Both sides of a second-order energy for a Morse-like well

(a) A particle on the line has H = −d²/dx² + V with V = e^(−2x) − 4e^(−x) (ħ²/2m = 1). E₀ is its lowest energy. Put y = e^(−x) > 0, so that y′ = −y and V = y² − 4y. Adding εO to V, with O = y − y² and small ε > 0, changes E₀ by ε⟨O⟩ − ε²χ to second order. Enclose χ.
(b) As in (a), with V = e^(−2x) − 7e^(−x) (which becomes y² − 7y).

Bounds are rounded outwards (lower ones down, upper ones up). Percentages come from the rounded numbers as printed.

(a) This is the Morse problem, with the state φ = y^(3/2) e^(−y) and a gap Δ = 2 above it. Averaging over the normalized φ², ⟨yⁿ⁺¹⟩/⟨yⁿ⟩ = (n + 3)/2, so ⟨y⟩ = 3/2, ⟨y²⟩ = 3, ⟨y³⟩ = 15/2 and ⟨y⁴⟩ = 45/2. Then Q = O − ⟨O⟩ = −y² + y + 3/2 has the variance ⟨y⁴ − 2y³ − 2y² + 3y + 9/4⟩ = 45/2 − 15 − 6 + 9/2 + 9/4 = 33/4, and χ = (Qφ, (H − E₀)⁻¹Qφ) ≤ ⟨Q²⟩/Δ = 33/8 = 4.125.

For any g let J = 2⟨gQ⟩ − ⟨g′²⟩, with g′ = dg/dx, and Rφ = Qφ − (H − E₀)gφ. Then ⟨R⟩ = 0 and χ − J = (Rφ, (H − E₀)⁻¹Rφ), so J ≤ χ ≤ J + ⟨R²⟩/Δ.

Take g = −3y/4, so that R = y²/2 − 2y + 3/2. With the same moments,
  ⟨gQ⟩ = ⟨3y³/4 − 3y²/4 − 9y/8⟩ = 45/8 − 9/4 − 27/16 = 27/16
  ⟨g′²⟩ = ⟨9y²/16⟩ = 27/16
  ⟨R²⟩ = ⟨y⁴/4 − 2y³ + 11y²/2 − 6y + 9/4⟩ = 45/8 − 15 + 33/2 − 9 + 9/4 = 3/8
so χ ≥ 27/8 − 27/16 = 27/16 > 1.687 and χ ≤ 27/16 + 3/16 = 15/8 = 1.875.

Take g = y²/20 − y, so that R = −y³/5 + 3y²/2 − 3y + 3/2. With ⟨y⁵⟩ = 315/4 and ⟨y⁶⟩ = 315 as well,
  ⟨gQ⟩ = ⟨−y⁴/20 + 21y³/20 − 37y²/40 − 3y/2⟩ = −9/8 + 63/8 − 111/40 − 9/4 = 69/40
  ⟨g′²⟩ = ⟨y⁴/100 − y³/5 + y²⟩ = 9/40 − 3/2 + 3 = 69/40
  ⟨R²⟩ = ⟨y⁶/25 − 3y⁵/5 + 69y⁴/20 − 48y³/5 + 27y²/2 − 9y + 9/4⟩ = 63/5 − 189/4 + 621/8 − 72 + 81/2 − 27/2 + 9/4 = 9/40
so χ ≥ 69/20 − 69/40 = 69/40 = 1.725 and χ ≤ 69/40 + 9/80 = 147/80 < 1.838.

So 1.725 ≤ χ ≤ 1.838, a gap of 6.5% of χ itself. Numerically (uncertified) χ ≈ 1.7500. On the same scale the lower bounds 1.687 and 1.725 miss it by 3.6% and 1.4%, and the upper bounds 4.125, 1.875 and 1.838 by 136%, 7.1% and 5.0%.

(b) This is the Morse problem, with the state φ = y³ e^(−y) and a gap Δ = 5 above it. Averaging over the normalized φ², ⟨yⁿ⁺¹⟩/⟨yⁿ⟩ = (n + 6)/2, so ⟨y⟩ = 3, ⟨y²⟩ = 21/2, ⟨y³⟩ = 42 and ⟨y⁴⟩ = 189. Then Q = O − ⟨O⟩ = −y² + y + 15/2 has the variance ⟨y⁴ − 2y³ − 14y² + 15y + 225/4⟩ = 189 − 84 − 147 + 45 + 225/4 = 237/4, and χ = (Qφ, (H − E₀)⁻¹Qφ) ≤ ⟨Q²⟩/Δ = 237/20 = 11.85.

Take g = −6y/7, so that R = 5y²/7 − 5y + 15/2. With the same moments,
  ⟨gQ⟩ = ⟨6y³/7 − 6y²/7 − 45y/7⟩ = 36 − 9 − 135/7 = 54/7
  ⟨g′²⟩ = ⟨36y²/49⟩ = 54/7
  ⟨R²⟩ = ⟨25y⁴/49 − 50y³/7 + 250y²/7 − 75y + 225/4⟩ = 675/7 − 300 + 375 − 225 + 225/4 = 75/28
so χ ≥ 108/7 − 54/7 = 54/7 > 7.714 and χ ≤ 54/7 + 15/28 = 33/4 = 8.25.

Take g = y²/24 − 7y/6, so that R = −y³/6 + 2y² − 43y/6 + 15/2. With ⟨y⁵⟩ = 945 and ⟨y⁶⟩ = 10395/2 as well,
  ⟨gQ⟩ = ⟨−y⁴/24 + 29y³/24 − 41y²/48 − 35y/4⟩ = −63/8 + 203/4 − 287/32 − 105/4 = 245/32
  ⟨g′²⟩ = ⟨y⁴/144 − 7y³/36 + 49y²/36⟩ = 21/16 − 49/6 + 343/24 = 119/16
  ⟨R²⟩ = ⟨y⁶/36 − 2y⁵/3 + 115y⁴/18 − 187y³/6 + 2929y²/36 − 215y/2 + 225/4⟩ = 1155/8 − 630 + 2415/2 − 1309 + 20503/24 − 645/2 + 225/4 = 11/12
so χ ≥ 245/16 − 119/16 = 63/8 = 7.875 and χ ≤ 63/8 + 11/60 = 967/120 < 8.059.

So 7.875 ≤ χ ≤ 8.059, a gap of 2.3% of χ itself. Numerically (uncertified) χ ≈ 7.9375. On the same scale the lower bounds 7.714 and 7.875 miss it by 2.8% and 0.79%, and the upper bounds 11.850, 8.250 and 8.059 by 49%, 3.9% and 1.5%.